A moment hierarchy for spins 5/2 on a 12-site fragment of the triangular lattice

All 12 sites have spin s = 5/2. H = Σ J Sᵢ·Sⱼ over 19 bonds:
J = 1 on the path 1–2–…–12, 1–3, 2–4, 4–6, 5–7, 6–8, 7–9, 9–11, 10–12
It has 2.2×10⁹ states and 8 site symmetries. Enclose its ground-state energy E₀.

Bounds are rounded outwards (lower ones down, upper ones up). Gaps and percentages come from the printed bounds.

Luttinger–Tisza. As a matrix, J + diag(μ) ⪰ 0 for μ = 2 on {1,12}, 1.01 on {2,3,10,11}, 3.65 on {4,9}, 1.4 on {5,8} and 2.08 on {6,7}. Then H + ½Σ μSᵢ² is a sum of squares, and E₀ ≥ −½Σ μ s(s+1) = −½(2×2×8.75 + 4×1.01×8.75 + 2×3.65×8.75 + 2×1.4×8.75 + 2×2.08×8.75) ≥ −97.563. With s² instead, unentangled states have ⟨H⟩ ≥ −69.688.

Or split H into solvable pieces and their symmetry images, and add up the minima. S(A) sums the spins on the sites A:
  0.5 S₄·S(2,3,5) ≥ −0.5×(5/2)×(15/2 + 1) = −10.625; likewise S₉·S(8,10,11)
  0.5 S₄·S(2,3,6) ≥ −0.5×(5/2)×(15/2 + 1) = −10.625; likewise S₉·S(7,10,11)
  0.5 S(1,2,3)² ≥ 0.5×(1/2)×(3/2) = 0.375; likewise S(10,11,12)²
  0.25 S(4,5,6)² ≥ 0.25×(1/2)×(3/2) = 0.1875; likewise S(7,8,9)²
  0.25 S(5,6,7)² ≥ 0.25×(1/2)×(3/2) = 0.1875; likewise S(6,7,8)²
  0.5 S₅·S₇ ≥ −0.5×(5/2)×(5/2 + 1) = −4.375; likewise S₆·S₈
Pairs in several pieces get their full J: 2×0.5 = 1 on 2–4, 4–5, 4–6, 5–6, 5–7, 6–7 (and pairs equivalent by symmetry). Subtract the squares' s(s+1) terms, 6×8.75 = 52.5. So E₀ ≥ −2×10.625 − 2×10.625 + 2×0.375 + 2×0.1875 + 2×0.1875 − 2×4.375 − 52.5 = −102.25. Luttinger–Tisza's optimum would make 0.5 S₄·S(2,3,5) ≈ −12.4, below its minimum.

From above, couple spins of sizes a and b to c (a ⊗ b → c), step by step. In a coupled state Sᵢ acts as gᵢS(A) (projection theorem), with g = 1 at first. Joining A to B adds the energy K times the product S(A)·S(B), where K = Σ J gᵢgⱼ over the bonds between them:
  Align S(2,3) to 5: g = 1/2, inner bonds 1×6.25 = 6.25.
  Align S(5,6) to 5: g = 1/2, inner bonds 1×6.25 = 6.25.
  Align S(7,8) to 5: g = 1/2, inner bonds 1×6.25 = 6.25.
  Align S(10,11) to 5: g = 1/2, inner bonds 1×6.25 = 6.25.
  S₁ with S(2,3), 5/2 ⊗ 5 → 5/2: product (8.75 − 8.75 − 30)/2 = −15, K = 2×1×(1/2) = 1, energy −15; g scales by (8.75 − 15)/8.75 = −5/7 and 12/7.
  S(1,2,3) with S(5,6), 5/2 ⊗ 5 → 15/2: product (63.75 − 8.75 − 30)/2 = 12.5, K = 0, energy 0; g scales by (8.75 + 12.5)/63.75 = 1/3 and 2/3.
  S(1,2,3,5,6) with S₄, 15/2 ⊗ 5/2 → 5: product (30 − 63.75 − 8.75)/2 = −21.25, K = 2×1×(2/7) + 2×1×(1/3) = 26/21, energy −1105/42; g scales by (63.75 − 21.25)/30 = 17/12 and −5/12.
  S(1…6) with S₉, 5 ⊗ 5/2 → 15/2: product (63.75 − 30 − 8.75)/2 = 12.5, K = 0, energy 0; g scales by (30 + 12.5)/63.75 = 2/3 and 1/3.
  S(1…6,9) with S(7,8), 15/2 ⊗ 5 → 5/2: product (8.75 − 63.75 − 30)/2 = −42.5, K = 3×1×(17/54)×(1/2) + 2×1×(1/3)×(1/2) = 29/36, energy −2465/72; g scales by (63.75 − 42.5)/8.75 = 17/7 and −10/7.
  S(1…9) with S(10,11), 5/2 ⊗ 5 → 5/2: product (8.75 − 8.75 − 30)/2 = −15, K = 2×1×(1/2)×(17/21) = 17/21, energy −85/7; g scales by (8.75 − 15)/8.75 = −5/7 and 12/7.
  S(1…11) with S₁₂, 5/2 ⊗ 5/2 → 0: product (0 − 8.75 − 8.75)/2 = −8.75, K = 2×1×(6/7) = 12/7, energy −15.
So E₀ ≤ 4×6.25 − 2×15 − 1105/42 − 2465/72 − 85/7 < −77.688, with S = 0.

Matrix-product states of spin 1 keeping 10, 30 and 100 multiplets (2 s) certify E₀ ≤ −81.091, −81.255 and −81.257. From below, minimize ⟨H⟩ over moments that obey ⟨O†O⟩ ≥ 0 for O in a growing span of operators, and two commutator conditions that any ground state meets. Quadratics are Sᵢ·Sⱼ, Sᵢ×Sⱼ and the symmetric traceless tensors SᵢᵃSⱼᵇ (also with i = j). Gaps are relative to the best trial energy, −81.257:
  the identity and the 12 spins, which is Luttinger–Tisza with the best μ (26 moments, <0.1 s): E₀ ≥ −97.267, gap 20%
  + quadratics on the 19 bonds (229 moments, 0.1 s): E₀ ≥ −82.719, gap 1.8%
  + quadratics on 34 pairs within distance 2 (424 moments, 0.3 s): E₀ ≥ −82.189, gap 1.1%
  + quadratics on all 66 pairs (654 moments, 0.5 s): E₀ ≥ −81.986, gap 0.90%
  + ⟨[H, Sᵢ·Sⱼ×Sₖ]⟩ = 0 (654 moments, 0.5 s): E₀ ≥ −81.933, gap 0.83%
  + ⟨[O†, [H, O]]⟩ ≥ 0 (654 moments, 2 s): E₀ ≥ −81.866, gap 0.75%
  + Sᵢ(Sⱼ·Sₖ) and Sᵢ·Sⱼ×Sₖ on connected sites (2035 moments, 5 s): E₀ ≥ −81.464, gap 0.25%
So −6.7887 ≤ E₀/12 ≤ −6.7714. Entanglement gains at least −69.688 + 81.257 = 11.569, and the enclosure's width, 0.207, is 1.8% of that.

The quadratics gain 15.281 in reaching −81.986. That bound falls to −83.631 (11% of the gain lost) without Sᵢ·Sⱼ, falls to −93.554 (76% of the gain lost) without Sᵢ×Sⱼ and falls to −81.991 (under 1% of the gain lost) without the tensors.

Uncertified mean ⟨Sᵢ·Sⱼ⟩ in the last relaxation (trial state in brackets), for 24 of the 66 pairs:
  distance 1: −7.02 (−7.42) on 4 pairs like 1–2, 4.61 (6.25) on 2 pairs like 2–3, −6.48 (−6.90) on 4 pairs like 2–4, −5.64 (−5.59) on 2 pairs like 4–5, −5.19 (−5.22) on 2 pairs like 4–6, 1.81 (1.90) on 2 pairs like 5–6, −7.34 (−7.31) on 2 pairs like 5–7
  distance 2: 6.03 (6.04) on 2 pairs like 1–4
  distance 3: −4.63 (−4.60) on 2 pairs like 1–5
  distance 4: 4.93 (4.96) on 2 pairs like 1–7
The pieces' gap of 26% arises as the trial state's unrounded correlations give 0.5 S₄·S(2,3,5) ≈ −9.69 against −10.625, 0.5 S₄·S(2,3,6) ≈ −9.5 against −10.625, 0.5 S(1,2,3)² ≈ 4.5 against 0.375, 0.25 S(4,5,6)² ≈ 2.1 against 0.1875, 0.25 S(5,6,7)² ≈ 1.8 against 0.1875 and 0.5 S₅·S₇ ≈ −3.66 against −4.375.

With ⟨H⟩ at most the trial energy, quadratics and commutators certify that in any ground state ⟨Sᵢ·Sⱼ⟩, averaged over the 2 pairs like 2–3, is in [1.08, 6.25], out of [−8.75, 6.25]. Likewise S(S+1) ≤ 10.3, so the total spin is at most 2.